Diffusion coefficient of a lattice gas whose particles have two internal states

Each site of an infinite chain is empty (0) or holds one particle, in state X or Y. Strings of adjacent sites change at these rates:
X0 ⇌ 0X: 2 both ways
XY ⇌ YX: 1 both ways
X ⇌ Y: 2 forward, 3 back
XX ⇌ YY: 1 forward, 9/4 back
In equilibrium the sites are independent, and 0, X, Y have probabilities 3/8, 3/8, 1/4. Particles are conserved, so there is no gap: if nothing else is conserved, hydrodynamics predicts that a wave of small wave number k relaxes at the rate Dk². Bound the Green–Kubo coefficient D.

Bounds are rounded outwards (lower ones down, upper ones up). Percentages come from the printed bounds, and the one after “at least” is rounded down.

The density is 5/8, and the particle number's variance per site is χ = 15/64. By the Varadhan–Spohn formula, Dχ is the infimum of ΣPc(d + δG)². The sum is over the forward moves, of probability P, rate c and particle displacement d, and δG is the change in any weighted count G of local patterns. G = 0 gives Dχ ≤ (9/64)(2) = 9/32, so D ≤ 6/5.

Upper bounds. Let N count a pattern, with * for any site. Scaling one count optimally removes b²/A, where b = ΣPc·d·δG and A = ΣPc·δG². For G = N(XY) − N(YX), the flux Pc splits by (d, δG), apart from (0, 0), as (0, −2): 27/2048, (0, −1): 1035/4096, (0, 1): 855/4096, (1, 0): 81/512, (1, 1): 27/256, (1, 2): 9/512. The distinct gains from a pattern of up to 3 sites that contains no 0, alone or less its mirror image:
G | b | A | D ≤
N(XY) | 9/128 | 525/1024 | 1.159
N(XXY) | 27/1024 | 0.2811 | 1.190
N(XYY) | 9/512 | 0.2507 | 1.195
N(XY) − N(YX) | 9/64 | 1413/2048 | 1.078
N(XXY) − N(YXX) | 27/512 | 0.3920 | 1.170
N(XYY) − N(YYX) | 9/256 | 0.2892 | 1.182

Lower bounds. Take other reversible rates a, of either sign, on the same moves, such that forward minus backward rates in a window equal h(window less its last site) − h(window less its first). Then ΣPa·δG = 0 for every G, and Cauchy–Schwarz gives Dχ ≥ (ΣPad)²/Σ(Pa²/c).
With each rule padded to 2 sites (an odd extra site goes on the right), take a = 8 for X0→0X, 5 for XY→YX, 2 for XX→YX, 3 for XY→YY, −2 for XX→YY, and otherwise 0. Then h = 8[X], where brackets test a pattern. So Dχ ≥ (9/8)²/(519/64), and D ≥ 576/865.
With each rule padded to 3 sites (an odd extra site goes on the right), take a = 62 for X00→0X0, 62 for X0X→0XX, 62 for X0Y→0XY, 13 for XY0→YX0, 4 for XYX→YXX, 4 for XYY→YXY, 22 for 0XX→0YX, 22 for 0XY→0YY, −18 for XX0→XY0, −2 for XXX→XYX, −2 for XXY→XYY, −16 for YX0→YY0, −3 for YXX→YYX, −3 for YXY→YYY, −4 for XX0→YY0, 2 for XXX→YYX, 2 for XXY→YYY, and otherwise 0. Then h = 62[X*] − 22[XX] − 22[XY] + 33[YX] + 33[YY]. So Dχ ≥ (279/32)²/(160311/512), and D ≥ 1.035.

Optimizing over all patterns, or all such rates, within a window:
sites | independent choices of a | D ≥ | D ≤ | seconds
2 | 2 | 0.6666 | 1.0778 | <0.01
3 | 6 | 1.035 | 1.07414 | 0.01
4 | 19 | 1.062 | 1.07399 | 0.1
5 | 55 | 1.07317 | 1.07398 | 0.9
6 | 168 | 1.07372 | – | 1

So 1.07372 ≤ D ≤ 1.07398, a width of 0.024% of the upper bound. The uncorrelated estimate G = 0 is too high by at least 11%. With the same rates at other densities (a on 5 sites, G on 4):
density | bound from G = 0 | D ≥ | D ≤
5/32 | 1.200 | 1.165 | 1.166
5/14 | 1.200 | 1.124 | 1.125
5/6 | 1.200 | 1.036 | 1.038
15/16 | 1.200 | 1.019 | 1.020